Bounds on the charge gap of acrylic acid in the Hubbard model

The molecule is C₃H₄O₂, with the SMILES C=CC(=O)O. Its five heavy atoms, numbered in that order, have one π orbital each, and the four bonds are 1–2–3–4 and 3–5. The Hamiltonian is H = −t Σ hᵢⱼ + Σ εᵢnᵢ + U Σ nᵢ↑nᵢ↓, where hᵢⱼ = Σσ (c†ᵢσ cⱼσ + h.c.) hops along a bond. Here t = 1 and U = 1, so energies are in units of t. The site energy εᵢ is −1 on oxygen 4, −2.5 on oxygen 5, and 0 elsewhere.

E(N) is the lowest energy of this finite lattice model with N π electrons and any spin. We bound Δ = E(7) + E(5) − 2E(6), the model's ionization energy less its electron affinity.

Bounds are rounded outwards (lower ones down, upper ones up). Differences and percentages come from the printed numbers.

The Hückel levels are −2.978, −1.597, −1, 0.454 and 1.621, so six free electrons close a shell below a gap of 1.454. Atom by atom, the frontier orbitals are (0.58, 0.58, 0, −0.58, 0) at −1 and (0.67, −0.31, −0.53, 0.37, 0.18) at 0.454.

energy | N = 5 | N = 6 | N = 7 | second difference
free electrons | −10.150 | −11.150 | −10.696 | 1.454
least interaction energy | 0 | 1 | 2 | 0
best determinant found (upper bounds) | −8.695 | −9.099 | −8.165 | 1.338
numerical eigenvector (upper bounds) | −8.741 | −9.174 | −8.203 | 1.404

The numerical eigenvectors have spins 1/2, 0 and 1/2. To prove Δ > 0, lower bounds on E(5) and E(7) must add up to more than 2×(−9.174) = −18.348. For each N we minimize ⟨H⟩ over moments for which ⟨A†B⟩ is a positive semidefinite matrix and ⟨A†(Σnᵢ − N)⟩ = 0, and verify the dual solution in interval arithmetic. For N = 5 and 7 every multiplet has a member with total Sᶻ = ½, so that is fixed too. Rung 0 draws A and B from 1, cᵢσ, nᵢ, nᵢ↑nᵢ↓, cᵢ↑cᵢ↓ and the spins Sᵢ, and each later rung adds a family, all together with adjoints, spin-rotated images and i ↔ j.

rung | added | most moments | seconds | E(5) ≥ | E(6) ≥ | E(7) ≥ | Δ ≥ | Δ ≤
0 | – | 145 | 0.2 | −9.250 | −9.838 | −8.691 | 0.407 | 2.732
1 | nᵢ↓cᵢ↑ on the 5 atoms | 205 | 0.3 | −8.789 | −9.195 | −8.229 | 1.330 | 1.446
2 | Sᶻᵢcⱼ↑ + S⁻ᵢcⱼ↓ on the 4 bonds | 353 | 0.7 | −8.753 | −9.181 | −8.210 | 1.385 | 1.418
3 | Sᶻᵢcₖ↑ + S⁻ᵢcₖ↓ on the 4 pairs i, k two bonds apart | 580 | 1.9 | −8.748 | −9.177 | −8.207 | 1.393 | 1.410
4 | nᵢcⱼ↑ on the 4 bonds | 797 | 4.2 | −8.743 | −9.175 | −8.204 | 1.401 | 1.406

Rung 0 is the first to prove Δ > 0. By the last, six electrons are favoured over both 5 and 7 for every chemical potential between −9.174 + 8.743 = −0.431 and −8.204 + 9.174 = 0.970. Rung 2 shows that the determinants' 1.338 is too low. The last brackets on the three energies are 0.002, 0.001 and 0.001 wide, which makes that on Δ 0.005 wide, or 0.36% of the trial states' |Δ|.

Rung 4 gives these bounds when it is told less about the sector.

rung 4 with | E(5) ≥ | E(6) ≥ | E(7) ≥ | Δ ≥ | Δ ≤
no condition on Sᶻ | −8.753 | −9.175 | −8.209 | 1.386 | 1.406
only ⟨Σnᵢ⟩ = N | −8.754 | −9.176 | −8.210 | 1.384 | 1.408

These are some of the last rung's uncertified moments, with the trial states' in brackets.

moment | N = 5 | N = 6 | N = 7
⟨n₁⟩ | 0.606 (0.605) | 0.893 (0.892) | 1.215 (1.215)
⟨n₂⟩ | 0.788 (0.789) | 1.000 (1.000) | 1.162 (1.162)
⟨n₃⟩ | 0.693 (0.692) | 0.758 (0.758) | 1.001 (1.001)
⟨n₄⟩ | 1.080 (1.080) | 1.483 (1.484) | 1.708 (1.709)
⟨n₅⟩ | 1.833 (1.834) | 1.866 (1.866) | 1.914 (1.914)
Σ⟨nᵢ↑nᵢ↓⟩ | 1.298 (1.302) | 1.864 (1.866) | 2.438 (2.438)